A sum of squares for the Hubbard model on a tetrahedron

The operator cᵢσ removes an electron of spin σ, with nᵢσ = c†ᵢσcᵢσ and nᵢ = nᵢ↑ + nᵢ↓. Summing over both spins, over all sites and over the bonds 1–2, 1–3, 1–4, 2–3, 2–4, 3–4, H = −Σ t(c†ᵢσcⱼσ + h.c.) + Σ U nᵢ↑nᵢ↓. There are N particles. Enclose the lowest eigenvalue E₀ for
  t = 1; U = 3; N = 3

Bounds are rounded outwards (lower ones down, upper ones up). Unless stated otherwise, percentages come from the rounded numbers as printed.

The aim is to write the energy as a constant plus squares A†A, whose means cannot be negative. H is unchanged by complex conjugation, ↑ ↔ ↓ and the site permutations (1 2 3 4) and (1 2). Average the ground state over the group that these generate, and write ≃ between operators that then have equal means. Then H ≃ −24c†₁↑c₂↑ + 12n₁↑n₁↓. Take
  A₁ = 5c†₁↑ + 3c†₂↑ + 3c†₃↑ + 3c†₄↑ − 3n₁↓c†₁↑
    A₁†A₁ = 52 − 25n₁↑ − 21n₁↓ − 9n₂↑ − 9n₃↑ − 9n₄↑ + 21n₁↑n₁↓ − (15c†₁↑c₂↑ + 15c†₁↑c₃↑ + 15c†₁↑c₄↑ + 9c†₂↑c₃↑ + 9c†₂↑c₄↑ + 9c†₃↑c₄↑ − 9n₁↓c†₁↑c₂↑ − 9n₁↓c†₁↑c₃↑ − 9n₁↓c†₁↑c₄↑ + h.c.) ≃ 52 − 73n₁↑ − 144c†₁↑c₂↑ + 21n₁↑n₁↓ + 54n₁↑c†₁↓c₂↓
  A₂ = 2 − n₁↑ − n₂↑ − n₃↑ − n₄↑ − c†₁↑c₂↑ + c†₁↓c₂↓ − c†₃↑c₁↑ − 2c†₃↑c₂↑ − c†₃↑c₄↑ − 2c†₃↓c₄↓ − c†₄↑c₂↑ + c†₄↓c₂↓ + 9n₃↑n₃↓
    A₂†A₂ = 4 − 2n₁↑ + 3n₂↑ + 2n₂↓ − 3n₃↑ − 2n₄↑ + 4n₄↓ + n₁↑n₂↑ + n₁↑n₃↑ + 2n₁↑n₄↑ − n₁↓n₂↓ − 2n₂↑n₃↑ + n₂↑n₄↑ − n₂↓n₄↓ + 99n₃↑n₃↓ + n₃↑n₄↑ − 4n₃↓n₄↓ − 18n₁↑n₃↑n₃↓ − 18n₂↑n₃↑n₃↓ − 18n₃↑n₃↓n₄↑ + (c†₁↑c₂↑ − c†₁↑c₃↑ + c†₁↑c₄↑ + 2c†₁↓c₂↓ − 2c†₂↑c₃↑ + c†₂↑c₄↑ + 2c†₂↓c₄↓ − c†₃↑c₄↑ − 4c†₃↓c₄↓ − n₁↑c†₁↓c₂↓ + 2n₁↑c†₂↑c₃↑ + n₁↑c†₂↑c₄↑ − n₁↑c†₂↓c₄↓ + n₁↑c†₃↑c₄↑ + 2n₁↑c†₃↓c₄↓ − n₂↑c†₁↑c₃↑ − n₂↑c†₁↑c₄↑ − n₂↑c†₁↓c₂↓ − n₂↑c†₂↓c₄↓ − n₂↑c†₃↑c₄↑ + 2n₂↑c†₃↓c₄↓ − n₂↓c†₁↓c₄↓ − n₃↑c†₁↑c₂↑ − n₃↑c†₁↑c₄↑ − n₃↑c†₁↓c₂↓ − n₃↑c†₂↑c₄↑ − n₃↑c†₂↓c₄↓ − 16n₃↑c†₃↓c₄↓ − 9n₃↓c†₁↑c₃↑ − 18n₃↓c†₂↑c₃↑ − 9n₃↓c†₃↑c₄↑ + n₄↑c†₁↑c₂↑ + n₄↑c†₁↑c₃↑ − n₄↑c†₁↓c₂↓ + 2n₄↑c†₂↑c₃↑ − n₄↑c†₂↓c₄↓ + 2n₄↑c†₃↓c₄↓ + c†₁↑c†₁↓c₃↑c₂↓ + c†₁↑c†₂↓c₂↑c₁↓ − c†₁↑c†₂↓c₄↓c₂↑ + 2c†₁↑c†₃↓c₄↓c₃↑ + 2c†₁↑c†₄↓c₃↓c₂↑ + c†₁↑c†₄↓c₃↑c₂↓ − 2c†₁↓c†₂↑c₃↑c₂↓ − c†₁↓c†₂↑c₄↑c₂↓ − c†₁↓c†₄↑c₃↑c₂↓ − 2c†₁↓c†₄↓c₃↓c₂↓ + 4c†₂↑c†₃↓c₄↓c₃↑ + 2c†₂↑c†₃↓c₄↓c₄↑ + 2c†₂↑c†₄↓c₃↑c₂↓ + c†₂↑c†₄↓c₄↑c₂↓ + c†₂↓c†₃↑c₄↓c₄↑ − 2c†₃↑c†₄↓c₄↑c₃↓ − 9n₃↑n₃↓c†₁↑c₂↑ + 9n₃↑n₃↓c†₁↓c₂↓ − 9n₃↑n₃↓c†₂↑c₄↑ + 9n₃↑n₃↓c†₂↓c₄↓ + h.c.) ≃ 4 + 2n₁↑ − 2c†₁↑c₂↑ + 99n₁↑n₁↓ − 2n₁↑n₂↑ − 108n₁↑c†₁↓c₂↓ + 2n₁↑c†₂↑c₃↑ − 54n₁↑n₁↓n₂↑
  (Σn − 3) ≃ −3 + 8n₁↑, whose mean is 0
Let W = 2A₁†A₁ + A₂†A₂ + 18(Σn − 3), and compare it with the energy term by term:
operator | coefficient in W | in 12H
c†₁↑c₂↑ | 2·(−144) − 2 = −290 | −288
n₁↑n₁↓ | 2·21 + 99 = 141 | 144
n₁↑ | 2·(−73) + 2 + 18·8 = 0 | 0
n₁↑c†₁↓c₂↓ | 2·54 − 108 = 0 | 0
n₁↑n₂↑ | −2 | 0
n₁↑c†₂↑c₃↑ | 2 | 0
n₁↑n₁↓n₂↑ | −54 | 0
1 | 2·52 + 4 + 18·(−3) = 54 | 0
So 12H ≃ W − 54 + 2c†₁↑c₂↑ + 3n₁↑n₁↓ + 2n₁↑n₂↑ − 2n₁↑c†₂↑c₃↑ + 54n₁↑n₁↓n₂↑. As ⟨W⟩ ≥ 0 and products of n's have means in [0, 1] and the other terms in [−½, ½], E₀ ≥ (−54 − 1 − 1)/12 = −14/3 ≥ −4.6667.

For an upper bound, take the state (unnormalized; a ket lists its sites' occupations 0, ↑, ↓ or 2, and its own creation operators stand in the order of those sites, ↑ before ↓):
  2|2↑00⟩ + 2|20↑0⟩ + 2|200↑⟩ − 3|↑200⟩ − 4|↑↑↓0⟩ − 4|↑↑0↓⟩ + 4|↑↓↑0⟩ + 4|↑↓0↑⟩ − 3|↑020⟩ − 4|↑0↑↓⟩ + 4|↑0↓↑⟩ − 3|↑002⟩ on sites 1, 2, 3 and 4, with ⟨c†₁↑c₂↑⟩ = ⟨c†₁↑c₃↑⟩ = ⟨c†₁↑c₄↑⟩ = 0, ⟨c†₁↓c₂↓⟩ = ⟨c†₁↓c₃↓⟩ = ⟨c†₁↓c₄↓⟩ = 22/135, ⟨c†₂↑c₃↑⟩ = ⟨c†₂↑c₄↑⟩ = ⟨c†₃↑c₄↑⟩ = 44/135, ⟨c†₂↓c₃↓⟩ = ⟨c†₂↓c₄↓⟩ = ⟨c†₃↓c₄↓⟩ = 8/27, ⟨n₁↑n₁↓⟩ = 4/45, ⟨n₂↑n₂↓⟩ = ⟨n₃↑n₃↓⟩ = ⟨n₄↑n₄↓⟩ = 1/15
This gives −6·(22/135) − 6·(44/135) − 6·(8/27) = −212/45 from the hopping and 3·(4/45) + 9·(1/15) = 13/15 from the interaction. So ⟨H⟩ = −173/45 ≤ −3.8444.

Hence −4.6667 ≤ E₀ ≤ −3.8444, a gap of 17% of the energy that the trial state gains by hopping (4.711). Numerically (uncertified) E₀ ≈ −3.8829, so the lower bound has 95% of the slack. Of the unrounded lower bound's slack in the ground state, in shares rounded to add up, the squares in turn hold 35%, 30%, and the leftover terms 35%.